Bounds on BH₃⁶⁺ (right-angled pyramid, R = 1.25 bohr) carried over from other molecules

Two electrons move in the continuum around fixed nuclei: H(1), H(2) and H(3) are each a distance R from B, in three perpendicular directions, where R = 1.25. In atomic units Ĥ = h₁ + h₂ + 1/r₁₂, with h = −∇²/2 − 5/r_B − 1/r_H(1) − 1/r_H(2) − 1/r_H(3). Energies omit the nuclear repulsion, 3·5/1.25 + 3·1/1.768 ≈ 13.697. The point group is C3v, with B at (0, 0, −0.27), H(1) at (1.02, 0, 0.45), H(2) at (−0.51, 0.88, 0.45) and H(3) at (−0.51, −0.88, 0.45). How well do certified results for other charges and sizes bound the energy E of its lowest singlet and triplet, with no new integral?

Bounds are rounded outwards (lower ones down, upper ones up), with L/κ and its weighted sum rounded down and the cost of missing charge up. Percentages come from the printed numbers.

Let another molecule have the certified lower bound L, and fit on some of these centres when enlarged κ times. Scaling gives κT − ΣZ/r + 1/r₁₂ ≥ L/κ with its charges Z, where T is the kinetic energy. Averaging over equivalent placings shares those charges out. From a library of solved molecules of comparable charge and size, a linear program picks some, with weights w that use no more repulsion than Ĥ has (Σw ≤ 1), and leave a share t = 1 − Σwκ ≥ 0 of T. If charges totalling z are missing once w is rounded down, they and tT are bounded like a hydrogenic atom, which costs z²/t for singlets and 5z²/(8t) for triplets. Then E is at least Σ wL/κ less that cost. Each row names a molecule, its charges and the centres that it is put on, and κ is the first two centres' distance here over that in the molecule (rounded up if irrational). The linear program is run with molecules of up to two, three and then four centres, and a run is left out if it closes under a tenth of the remaining gap to the direct upper bound below.

singlets of diatomics | L | κ | Z at B | Z at H(1) | L/κ | w
LiHe³⁺ (3, 2) on B, H(1) | −8.896 | 1.25/2.5 = 0.5 | 3 | 2/3 | −17.792 | 0.1
BeLi⁵⁺ (4, 3) on B, H(1) | −18.705 | 1.25/1.25 = 1 | 4 | 1 | −18.705 | 0.2
BHe⁵⁺ (5, 2) on B, H(1) | −25.252 | 1.25/1.25 = 1 | 5 | 2/3 | −25.252 | 0.5
NC¹¹⁺ (7, 6) on B, H(1) | −56.939 | 1.25/1 = 1.25 | 7 | 2 | −45.552 | 0.2
weighted sum |  | 1 | 5 | 1 | −27.2566 | 1

No charge is missing, so E ≥ −27.2566.

singlets of up to three centres | L | κ | Z at B | Z at H(1) | L/κ | w
BeHe₂⁶⁺ (2, 4, 2) on H(1), B, H(2) | −19.041 | 1.25/1.5 = 5/6 | 4 | 4/3 | −22.850 | 0.325
BHe⁵⁺ (5, 2) on B, H(1) | −25.252 | 1.25/1.25 = 1 | 5 | 2/3 | −25.252 | 0.587
NC¹¹⁺ (7, 6) on B, H(1) | −56.939 | 1.25/1 = 1.25 | 7 | 2 | −45.552 | 0.087
weighted sum |  | 11599/12000 | 4.844 | 749/750 | −26.2122 | 0.999

With z = 0.156 + 3·1/750 and t = 401/12000, E ≥ −26.2122 − 0.7661 = −26.9783. From above, the library's best singlet trial function for this shape, that of BeH₃⁵⁺ (4, 1, 1, 1) on B, H(1), H(2), H(3), with κ = 1, has T ≤ 13.592, 1/r₁₂ ≤ 2.182 and Σ1/r ≥ 7.348 at B and 1.621 at H(1)/H(2)/H(3), so E ≤ 13.592 + (2.182 − 5·7.348 − 3·1.621) ≤ −25.829.

triplets of diatomics | L | κ | Z at B | Z at H(1) | L/κ | w
BeLi⁵⁺ (4, 3) on B, H(1) | −17.246 | 1.25/1.25 = 1 | 4 | 1 | −17.246 | 1/3
BHe⁵⁺ (5, 2) on B, H(1) | −19.284 | 1.25/1.25 = 1 | 5 | 2/3 | −19.284 | 1/3
CBe⁸⁺ (6, 4) on B, H(1) | −33.279 | 1.25/1.25 = 1 | 6 | 4/3 | −33.279 | 1/3
weighted sum |  | 1 | 5 | 1 | −23.2697 | 1

No charge is missing, so E ≥ −23.2697.

triplets of up to three centres | L | κ | Z at B | Z at H(1) | L/κ | w
LiH₂³⁺ (1, 3, 1) on H(1), B, H(2) | −6.989 | 1.25/2.5 = 0.5 | 3 | 2/3 | −13.978 | 1/18
CH₂⁶⁺ (1, 6, 1) on H(1), B, H(2) | −25.820 | 1.25/1 = 1.25 | 6 | 2/3 | −20.656 | 4/9
BeHe₂⁶⁺ (2, 4, 2) on H(1), B, H(2) | −15.784 | 1.25/1.5 = 5/6 | 4 | 4/3 | −18.941 | 1/3
BHe₂⁷⁺ (2, 5, 2) on H(1), B, H(2) | −21.176 | 1.25/1.5 = 5/6 | 5 | 4/3 | −25.412 | 1/6
weighted sum |  | 1 | 5 | 1 | −20.5060 | 1

No charge is missing, so E ≥ −20.5060. From above, the library's best triplet trial function for this shape, that of BeH₃⁵⁺ (4, 1, 1, 1) on B, H(1), H(2), H(3), with κ = 1, has T ≤ 10.335, 1/r₁₂ ≤ 0.855 and Σ1/r ≥ 5.042 at B and 1.756 at H(1)/H(2)/H(3), so E ≤ 10.335 + (0.855 − 5·5.042 − 3·1.756) ≤ −19.288.

Solving this system directly shows the losses. In brackets is each bound's distance from the direct upper bound, relative to the ionization energy (the ion's ground energy, from a separate trial function, less this level's upper bound: −14.904 + 26.843 = 11.939 for ¹A₁, −14.904 + 19.855 = 4.951 for ³A₁):

spin | direct enclosure | direct, without electron repulsion | carried lower bounds | carried upper bound
singlet | [−26.8432109, −26.8431992] | −29.816 (25%) | −27.2566 (3.5%), −26.9783 (1.1%) | −25.829 (8.5%)
triplet | [−19.856204, −19.855395] | −20.885 (21%) | −23.2697 (69%), −20.5060 (13%) | −19.288 (11%)

The carried bounds alone put the triplet at least 5.3230 above the singlet.